A sum of squares for a multi-spin Ising model in a transverse field on an infinite decorated chain of four sites per cell

Each site has a spin ½ with Pauli matrices X, Y, Z, and a string is a product of these. H is the sum of h over all shifts of the site numbers by multiples of 4. Enclose the ground-state energy per cell, e₀, for
  (a) h = −Z₂Z₃Z₄Z₅ + Z₄Z₅Z₈ − 2X₁ − 3X₂ − 2X₃ − 2X₄
  (b) h = Z₂Z₃Z₄Z₅ + Z₄Z₅Z₈ − X₁ − X₂ − X₃ − X₄
  (c) h = −3Z₂Z₃Z₄Z₅ − 3Z₄Z₅Z₈ − 4X₁ − 4X₂ − 4X₃ − 4X₄

Bounds are rounded outwards (lower ones down, upper ones up). Unless stated otherwise, percentages come from the rounded numbers as printed.

(a) Giving each term its own lowest eigenvalue, e₀ ≥ −11. The aim is to write the energy as a constant plus squares A†A, whose means cannot be negative. H is unchanged by shifts. Average the ground state over them, and write ≃ between operators that then have equal means. In A†A, two strings with real coefficients leave a cross term only if they commute, and a relative factor i reverses that. Take
  A₁ = 5 − Z₂Z₃Z₄Z₅ − 3X₂ − 2X₃
    A₁² = 39 − 10Z₂Z₃Z₄Z₅ − 30X₂ − 20X₃ + 12X₂X₃
  A₂ = 4 + Z₄Z₅Z₈ − 2X₅ − 2X₈
    A₂² = 25 + 8Z₄Z₅Z₈ − 16X₅ − 16X₈ + 8X₅X₈ ≃ 25 + 8Z₄Z₅Z₈ − 16X₁ − 16X₄ + 8X₁X₄
Let W = 4A₁² + 5A₂², and compare it with the energy term by term:
operator | coefficient in W | in 40h
Z₂Z₃Z₄Z₅ | 4·(−10) = −40 | −40
Z₄Z₅Z₈ | 5·8 = 40 | 40
X₁ | 5·(−16) = −80 | −80
X₂ | 4·(−30) = −120 | −120
X₃ | 4·(−20) = −80 | −80
X₄ | 5·(−16) = −80 | −80
X₂X₃ | 4·12 = 48 | 0
X₁X₄ | 5·8 = 40 | 0
1 | 4·39 + 5·25 = 281 | 0
So 40h ≃ W − 281 − 48X₂X₃ − 40X₁X₄. As ⟨W⟩ ≥ 0 and no string's mean exceeds 1 in size, e₀ ≥ (−281 − 48 − 40)/40 = −9.225.

For an upper bound, start from the state with X₁ = X₂ = X₃ = X₄ = 1, repeated every four sites. With c = cos θ and s = sin θ, U = exp(iθG/2) has U†PU = cP + i·sPG if P anticommutes with G. Apply U, with all its repeats, for
  G = Z₄Y₅Z₈, c₁ = 40/41, s₁ = −9/41
Only products of the fixed strings have nonzero means in the starting state, so ⟨Z₂Z₃Z₄Z₅⟩ = 0, ⟨Z₄Z₅Z₈⟩ = s₁ = −9/41, ⟨X₁⟩ = c₁ = 40/41, ⟨X₂⟩ = ⟨X₃⟩ = 1, ⟨X₄⟩ = c₁² = 1600/1681. This gives ⟨h⟩ = −9/41 − 2·(40/41) − 3 − 2 − 2·(1600/1681) ≤ −9.0743.

Hence −9.225 ≤ e₀ ≤ −9.0743, a gap of 1.7% of the trial energy's depth below the spectrum's mean (at 0). A ring of 12 sites gives −9.140 (uncertified). Of the unrounded lower bound's slack in that ring, in shares rounded to add up, the squares in turn hold 23%, 46%, and the leftover terms 31%.

(b) Term by term, e₀ ≥ −6. Average as before. Take
  A₁ = 12 + 2Z₂Z₃Z₄Z₅ − 5X₂ − 5X₃ − Z₂Z₃Z₈
    A₁² = 199 + 48Z₂Z₃Z₄Z₅ − 120X₂ − 120X₃ − 24Z₂Z₃Z₈ − 4Z₄Z₅Z₈ + 50X₂X₃
  A₂ = 12 + 3Z₂Z₃Z₄Z₅ + 4Z₄Z₅Z₈ − 5X₄ − 5X₅
    A₂² = 219 + 72Z₂Z₃Z₄Z₅ + 96Z₄Z₅Z₈ − 120X₄ − 120X₅ + 24Z₂Z₃Z₈ + 50X₄X₅ ≃ 219 + 72Z₂Z₃Z₄Z₅ + 96Z₄Z₅Z₈ − 120X₄ − 120X₁ + 24Z₂Z₃Z₈ + 50X₄X₅
  A₃ = 5X₈ − 5X₉ − 3iZ₄Z₅Y₈
    A₃†A₃ = 59 − 50X₈X₉ + 30Z₄Z₅Z₈ ≃ 59 − 50X₄X₅ + 30Z₄Z₅Z₈
Let W = A₁² + A₂² + A₃†A₃:
operator | in W | in 120h
Z₂Z₃Z₄Z₅ | 48 + 72 = 120 | 120
Z₄Z₅Z₈ | −4 + 96 + 30 = 122 | 120
X₁ | −120 | −120
X₂ | −120 | −120
X₃ | −120 | −120
X₄ | −120 | −120
Z₂Z₃Z₈ | −24 + 24 = 0 | 0
X₂X₃ | 50 | 0
X₄X₅ | 50 − 50 = 0 | 0
1 | 199 + 219 + 59 = 477 | 0
So 120h ≃ W − 477 − 2Z₄Z₅Z₈ − 50X₂X₃. Thus e₀ ≥ (−477 − 2 − 50)/120 = −529/120 ≥ −4.4084.

For an upper bound, start from the state with X₁ = X₂ = X₃ = X₄ = 1, repeated every four sites. Apply U, with all its repeats, in turn for
  G = Z₄Y₅Z₈, c₁ = 24/25, s₁ = −7/25
  G = Z₂Y₃Z₄Z₅, c₂ = 24/25, s₂ = −7/25
Then ⟨Z₂Z₃Z₄Z₅⟩ = s₂ = −7/25, ⟨Z₄Z₅Z₈⟩ = s₁ = −7/25, ⟨X₁⟩ = c₁c₂ = 576/625, ⟨X₂⟩ = ⟨X₃⟩ = c₂ = 24/25, ⟨X₄⟩ = c₁²c₂ = 13824/15625. This gives ⟨h⟩ = −7/25 − 7/25 − 576/625 − 24/25 − 24/25 − 13824/15625 ≤ −4.2863.

Hence −4.4084 ≤ e₀ ≤ −4.2863, a gap of 2.8% of the trial energy's depth below the spectrum's mean (at 0). A ring of 12 sites gives −4.300. The squares hold 25%, 40%, 14%, and the leftover terms 21%.

(c) Term by term, e₀ ≥ −22. Average as before. Take
  A₁ = 9 − 2Z₂Z₃Z₄Z₅ − 3Z₄Z₅Z₈ − 4X₄ − 4X₅
    A₁² = 126 − 36Z₂Z₃Z₄Z₅ − 54Z₄Z₅Z₈ − 72X₄ − 72X₅ + 12Z₂Z₃Z₈ + 32X₄X₅ ≃ 126 − 36Z₂Z₃Z₄Z₅ − 54Z₄Z₅Z₈ − 72X₄ − 72X₁ + 12Z₂Z₃Z₈ + 32X₄X₅
  A₂ = 4X₈ − 4X₉ + iZ₄Z₅Y₈
    A₂†A₂ = 33 − 32X₈X₉ − 8Z₄Z₅Z₈ ≃ 33 − 32X₄X₅ − 8Z₄Z₅Z₈
  A₃ = 9 − 2Z₂Z₃Z₄Z₅ − 5X₂ − 4X₃ − Z₂Z₃Z₈
    A₃² = 127 − 36Z₂Z₃Z₄Z₅ − 90X₂ − 72X₃ − 18Z₂Z₃Z₈ + 4Z₄Z₅Z₈ + 40X₂X₃
Let W = 3A₁² + 3A₂†A₂ + 2A₃²:
operator | in W | in 60h
Z₂Z₃Z₄Z₅ | 3·(−36) + 2·(−36) = −180 | −180
Z₄Z₅Z₈ | 3·(−54) + 3·(−8) + 2·4 = −178 | −180
X₁ | 3·(−72) = −216 | −240
X₂ | 2·(−90) = −180 | −240
X₃ | 2·(−72) = −144 | −240
X₄ | 3·(−72) = −216 | −240
Z₂Z₃Z₈ | 3·12 + 2·(−18) = 0 | 0
X₄X₅ | 3·32 + 3·(−32) = 0 | 0
X₂X₃ | 2·40 = 80 | 0
1 | 3·126 + 3·33 + 2·127 = 731 | 0
So 60h ≃ W − 731 − 2Z₄Z₅Z₈ − 24X₁ − 60X₂ − 96X₃ − 24X₄ − 80X₂X₃. Thus e₀ ≥ (−731 − 2 − 24 − 60 − 96 − 24 − 80)/60 = −16.95.

For an upper bound, start from the state with X₁ = X₂ = X₃ = X₄ = 1, repeated every four sites. Apply U, with all its repeats, in turn for
  G = Z₄Y₅Z₈, c₁ = 24/25, s₁ = 7/25
  G = Z₂Y₃Z₄Z₅, c₂ = 40/41, s₂ = 9/41
Then ⟨Z₂Z₃Z₄Z₅⟩ = s₂ = 9/41, ⟨Z₄Z₅Z₈⟩ = s₁ = 7/25, ⟨X₁⟩ = c₁c₂ = 192/205, ⟨X₂⟩ = ⟨X₃⟩ = c₂ = 40/41, ⟨X₄⟩ = c₁²c₂ = 4608/5125. This gives ⟨h⟩ = −3·(9/41) − 3·(7/25) − 4·(192/205) − 4·(40/41) − 4·(40/41) − 4·(4608/5125) ≤ −16.6462.

Hence −16.95 ≤ e₀ ≤ −16.6462, a gap of 1.8% of the trial energy's depth below the spectrum's mean (at 0). A ring of 12 sites gives −16.667. The squares hold 44%, 1%, 9%, and the leftover terms 46%.